A particle in a polyomino of 20 squares

· A B · · ·
C D E F G H
I J K L M N
O P Q · · ·
R S T · · ·

A to T are unit squares. Bound the lowest eigenvalue λ of the continuum −∇² in the lettered region, with ψ = 0 on its walls. Then bound the probabilities of some well-occupied squares.

Bounds, including those on probabilities, are rounded outwards (lower ones down, upper ones up). Gaps and the probabilities' ranges come from the printed bounds.

Enlarging the region lowers λ, so the enclosing 6×5 box gives λ ≥ π²(1/36 + 1/25) ≥ 0.6689. Rounding it into a disc of the same area 20 also lowers it (Faber–Krahn), so λ ≥ 2.4048²π/20 ≥ 0.9084. Along a wall-to-wall chord of length ℓ, the kinetic energy is at least π²/ℓ² per unit probability. Summed over the axis-parallel chords through a point, 1/ℓ² is 1/36 + 1/25 = 61/900 in D, E, J and K; 1/36 + 1/16 = 13/144 in C and I; 1/25 + 1/9 = 34/225 in P, Q, S and T; 1/16 + 1/9 = 25/144 in O and R; 1/36 + 1/4 = 5/18 in F, G, H, L, M and N; 1/25 + 1/4 = 29/100 in A and B. So λ ≥ 61π²/900 ≥ 0.6689.

The inscribed 3×4 rectangle CDEIJKOPQRST gives λ ≤ 25π²/144 ≤ 1.714. A better trial state mixes the normalized ground states of three rectangles, each extended by zero: u₁ on CDEIJKOPQRST (3×4, level 1.714), u₂ on CDEFGHIJKLMN (6×2, level 2.742) and u₃ on ABDEJKPQST (2×5, level 2.863). Where they overlap, (∫uᵢuⱼ, ∫∇uᵢ·∇uⱼ) is (0.360, 0.321) for u₁u₂; (0.753, 1.13) for u₁u₃; (0.457, 0.307) for u₂u₃. These are rounded to the safe side, and ψ = 10u₁ + 3u₂ + 2u₃ has ∫ψ² ≥ 170.204 and ∫|∇ψ|² ≤ 275.674, so λ ≤ 1.620.

Hersch's method gives each shared edge its own number p, and adds p∫ψ² over that edge to the energy on one side and −p∫ψ² on the other, which changes nothing in total. Each square then separates into intervals with these Robin coefficients at their ends (∞ at walls), and λ is at least the lowest square's level. The table gives each interval's two coefficients and its ground state, with rounded constants and coordinates measured within the square, and adds up the exact levels, each rounded down.

square | x ends: ground state | y ends: ground state | level ≥
A | (∞, −0.01): sin(1.56x) | (−1.35, ∞): sinh(1.06(1−y)) | 2.447 − 1.127 = 1.320
B | (0.01, ∞): sin(1.58(1−x)) | (−1.36, ∞): sinh(1.08(1−y)) | 2.487 − 1.161 = 1.326
C | (∞, −1.11): sinh(0.581x) | (−0.37, ∞): sin(1.29(1−y)) | −0.338 + 1.668 = 1.330
D | (1.11, 0.05): cos(0.928x − 0.87) | (−0.31, 1.35): sin(0.677(1−y) + 0.46) | 0.861 + 0.457 = 1.318
E | (−0.05, 0.99): cos(0.819x + 0.061) | (−0.19, 1.36): sin(0.805(1−y) + 0.53) | 0.670 + 0.647 = 1.317
F | (−0.99, 1.11): sinh(0.971(1−x) + 1.4) | (−0.1, ∞): sin(1.50(1−y)) | −0.944 + 2.263 = 1.319
G | (−1.11, 1.35): sinh(1.08(1−x) + 1.1) | (0.01, ∞): sin(1.58(1−y)) | −1.172 + 2.487 = 1.315
H | (−1.35, ∞): sinh(1.06(1−x)) | (−0.01, ∞): sin(1.56(1−y)) | −1.127 + 2.447 = 1.320
I | (∞, −0.72): sin(0.891x) | (0.19, 0.37): cos(0.727y − 0.26) | 0.794 + 0.528 = 1.322
J | (0.72, 0.19): cos(0.890x − 0.68) | (0.24, 0.31): cos(0.724y − 0.32) | 0.792 + 0.524 = 1.316
K | (−0.19, 1.15): sin(0.746(1−x) + 0.58) | (0.69, 0.19): cos(0.879y − 0.67) | 0.556 + 0.772 = 1.328
L | (−1.15, 1.09): cosh(1.16(1−x) + 1.8) | (∞, 0.1): sin(1.63y) | −1.339 + 2.663 = 1.324
M | (−1.09, 1.36): sinh(1.06(1−x) + 1.0) | (∞, −0.01): sin(1.56y) | −1.119 + 2.447 = 1.328
N | (−1.36, ∞): sinh(1.08(1−x)) | (∞, 0.01): sin(1.58y) | −1.161 + 2.487 = 1.326
O | (∞, −0.68): sin(0.949x) | (0.87, −0.19): cos(0.646y − 0.93) | 0.900 + 0.417 = 1.317
P | (0.68, 0.36): cos(0.968x − 0.61) | (0.94, −0.24): sin(0.619y + 0.58) | 0.937 + 0.382 = 1.319
Q | (−0.36, ∞): sin(1.30(1−x)) | (0.93, −0.69): sinh(0.610y + 0.79) | 1.692 − 0.373 = 1.319
R | (∞, −0.66): sin(0.976x) | (∞, −0.87): sin(0.616y) | 0.953 + 0.380 = 1.333
S | (0.66, 0.6): cos(1.07x − 0.55) | (∞, −0.94): sin(0.422y) | 1.137 + 0.177 = 1.314
T | (−0.6, ∞): sin(1.05(1−x)) | (∞, −0.93): sin(0.455y) | 1.108 + 0.207 = 1.315

Hence λ ≥ 1.314, set by S. Subdividing tightens this. Each row below uses the optimal p on its grid for the lower bound, and Rayleigh–Ritz with piecewise biquadratic functions for the upper one. Graded parts grow as 1:3:5:… from both ends.

parts per side | numbers p | functions | lower | upper | gap/upper | time
1 | 29 | 59 | 1.320 | 1.414 | 6.6% | 10 ms
2 equal | 138 | 277 | 1.357 | 1.405 | 3.4% | 20 ms
4 equal | 596 | 1193 | 1.379 | 1.401 | 1.6% | 70 ms
8 equal | 2472 | 4945 | 1.3900 | 1.3993 | 0.66% | 0.3 s
8 graded | 2472 | 4945 | 1.3935 | 1.3986 | 0.36% | 0.3 s
16 graded | 10064 | 20129 | 1.3969 | 1.3984 | 0.11% | 1.3 s

The certificate's 1.314 closes 83% of the gap between Faber–Krahn's 0.9084 and the upper bound 1.3984.

Add a potential ±v where the ground state has probability P. As a trial state it gives λ(±v) ≤ λ ± vP, so with λ ≤ 1.3984, Hersch's lower bounds on λ(+v) and λ(−v) confine P.

place | v | λ(+v) ≥ | λ(−v) ≥ | proved range of P | best trial state
J | 0.2 | 1.4393 | 1.3508 | 20.4% to 23.8% | 22.1%
P | 0.2 | 1.4238 | 1.3658 | 12.7% to 16.3% | 14.5%
K | 0.5 | 1.4631 | 1.3192 | 12.9% to 15.9% | 14.3%
D | 0.5 | 1.4472 | 1.3353 | 9.7% to 12.7% | 11.1%